Casimir inequalities for the spin-1 Heisenberg dimerized J₁–J₂ chain

Each cell n ∈ ℤ has spins aₙ and bₙ of length 1 (ħ = 1), and

H = Σₙ [2 aₙ·bₙ + bₙ·aₙ₊₁ + 3 (aₙ·aₙ₊₁ + bₙ·bₙ₊₁)].

Bound the ground-state energy per cell, e, in exact rationals by adding angular momenta.

Bounds and percentage ranges are rounded outwards (lower ends down, upper ends up), but a fraction's decimal after ≈ is rounded to the nearest. The gap and percentages come from the printed bounds.

Averaged over n, let x = ⟨aₙ·bₙ⟩, y = ⟨bₙ·aₙ₊₁⟩ and z = ⟨aₙ·aₙ₊₁ + bₙ·bₙ₊₁⟩/2, so that e = 2x + y + 6z. A block here is two groups of spins, with one coupling inside each and one between them. The pairs in a group of total length A add up to [A(A + 1) − Σs(s + 1)]/2, and groups of lengths A ≥ B have a scalar product in [−B(A + 1), AB]. A block's lowest level, averaged over its images under the lattice's symmetries, is a linear inequality on the means, and a linear program combines these.

Single bonds give x ≥ −2, y ≥ −2 and z ≥ −2, so e ≥ −4 − 2 − 12 = −18.

Blocks of three spins:
- With b₁ + a₂ of length 0, 1 or 2, 2 a₁·(b₁ + a₂) + b₁·a₂ is at least 0 − 2 = −2, −4 − 1 = −5 or −6 + 1 = −5, so 2x + y + 2z ≥ −5 (the last optimum had −10).
- a₂·(a₁ + a₃) ≥ −1×(2 + 1), so z ≥ −3/2 (was −2).
Then e = (2x + y + 2z) + 4z ≥ −5 − 6 = −11. An optimal point is x = −1, y = 0, z = −3/2.

Blocks of four spins:
- With b₁ + a₂ of length 0, 1 or 2, 2 (a₁ + b₂)·(b₁ + a₂) + 3 b₁·a₂ is at least 0 − 6 = −6, −6 − 3 = −9 or −12 + 3 = −9, so 4x + 3y + 4z ≥ −9 (was −10).
- a₂·(a₁ + b₂ + a₃) ≥ −1×(3 + 1), so x + 2z ≥ −4.
Then e = (1/3)(4x + 3y + 4z) + (2/3)(x + 2z) + (10/3)z ≥ −3 − 8/3 − 5 = −32/3 ≈ −10.6667. An optimal point is x = −1, y = 1/3, z = −3/2. Such blocks of five or six gain nothing in x, y and z alone.

Bring in the uncoupled p = ⟨aₙ·bₙ₊₁⟩ and q = ⟨aₙ·aₙ₊₂ + bₙ·bₙ₊₂⟩/2, which must cancel in the end:
- With a₁ + b₂ + a₃ of length 0, 1, 2 or 3, 3 a₂·(a₁ + b₂ + a₃) + a₁·b₂ + a₁·a₃ + b₂·a₃ is at least 0 − 3 = −3, −6 − 2 = −8, −9 + 0 = −9 or −12 + 3 = −9, so 3x + y + 6z + p + q ≥ −9.
- With b₂ + a₃ of length 0, 1 or 2, −2 a₁·(b₂ + a₃) + b₂·a₃ is at least 0 − 2 = −2, −2 − 1 = −3 or −4 + 1 = −3, so y − 2p − 2q ≥ −3.
Then e = (2/3)(3x + y + 6z + p + q) + (1/3)(y − 2p − 2q) + 2z ≥ −6 − 1 − 3 = −10. An optimal point is x = −1/3, y = −1/3, z = −3/2, p = 1/3, q = 1.

All two-group blocks of up to six among seven consecutive spins (ordered a₁, b₁, a₂, …), with 9 unknowns, stay at −10. The uncoupled p and q were picked with hindsight, by trying subsets of the means in this program's certificate.

From above, take products of blocks in which two groups at full length are coupled to their least total spin. The projection theorem gives the moments, and a bond between blocks has their product. Periods of 1, 2, 3 and 4 cells were searched.
- Single spins, repeated every two cells: point a₁, b₂ up and b₁, a₂ down. Then x = −1, y = 1 and z = −1, so e ≤ −7.
- Pairs: nothing lower was found.
- Up to four spins, repeated every four cells: couple a₁ + b₂ + a₃ (spin 3) with a₂ to total spin 2, pointing up, so that, for example, ⟨a₁·a₂⟩ = −4/3, ⟨aᶻ₁⟩ = 8/9 and ⟨aᶻ₂⟩ = −2/3; likewise b₃ + a₄ + b₅ with b₄, pointing down. Then x = (−2×64/81 − 2×4/3)/4 = −86/81, y = (2×16/27 + 2×1)/4 = 43/54 and z = (−4×4/3 − 4×64/81)/8 = −86/81, so e ≤ −1247/162 ≈ −7.6975.

Numerically, locally translation-invariant density matrices on 7 spins certify e ≥ −9.607 (0.5 s for the best cluster tried), and a matrix-product state of bond dimension 32 certifies e ≤ −9.190 (0.9 s). The gap between the rational bounds −10 and −1247/162 is 2.30, about 25% of |e| ≈ 9.190. By the numerical bounds, the rational lower bound's own error is 17 to 36% of that gap.

The matrix-product state has x = −1.0548, y = 0.7697, z = −1.3084, p = 0.8506 and q = 0.7540 (uncertified). Its excess over −10, which includes its own error, is the sum of each inequality's slack times its multiplier:

inequality | slack | multiplier | product
3x + y + 6z + p + q ≥ −9 | 0.3595 | 2/3 | 0.2397
y − 2p − 2q ≥ −3 | 0.5605 | 1/3 | 0.1868
z ≥ −3/2 | 0.1916 | 2 | 0.3832

These products, from the rounded means, add up to 0.8097.

With coupling J on the z bonds, e = 2x + y + 2Jz. Keep to coupled pairs. Other blocks then matter too:
- b₁·(a₁ + a₂) ≥ −1×(2 + 1), so x + y ≥ −3.
- With a₁ + a₂ of length 0, 1 or 2, 2 b₁·(a₁ + a₂) + a₁·a₂ is at least 0 − 2 = −2, −4 − 1 = −5 or −6 + 1 = −5, so 2x + 2y + z ≥ −5.
- With a₁ + b₁ of length 0, 1 or 2, a₂·(a₁ + b₁) + 2 a₁·b₁ is at least 0 − 4 = −4, −2 − 2 = −4 or −3 + 2 = −1, so 2x + y + z ≥ −4.

J | optimal x, y, z | e ≥
0 to 1/2 | −2, −1, 1 | −5 + 2J
1/2 to 4/3 | −2, 1, −1 | −3 − 2J
4/3 to 8 | −1, 1/3, −3/2 | −5/3 − 3J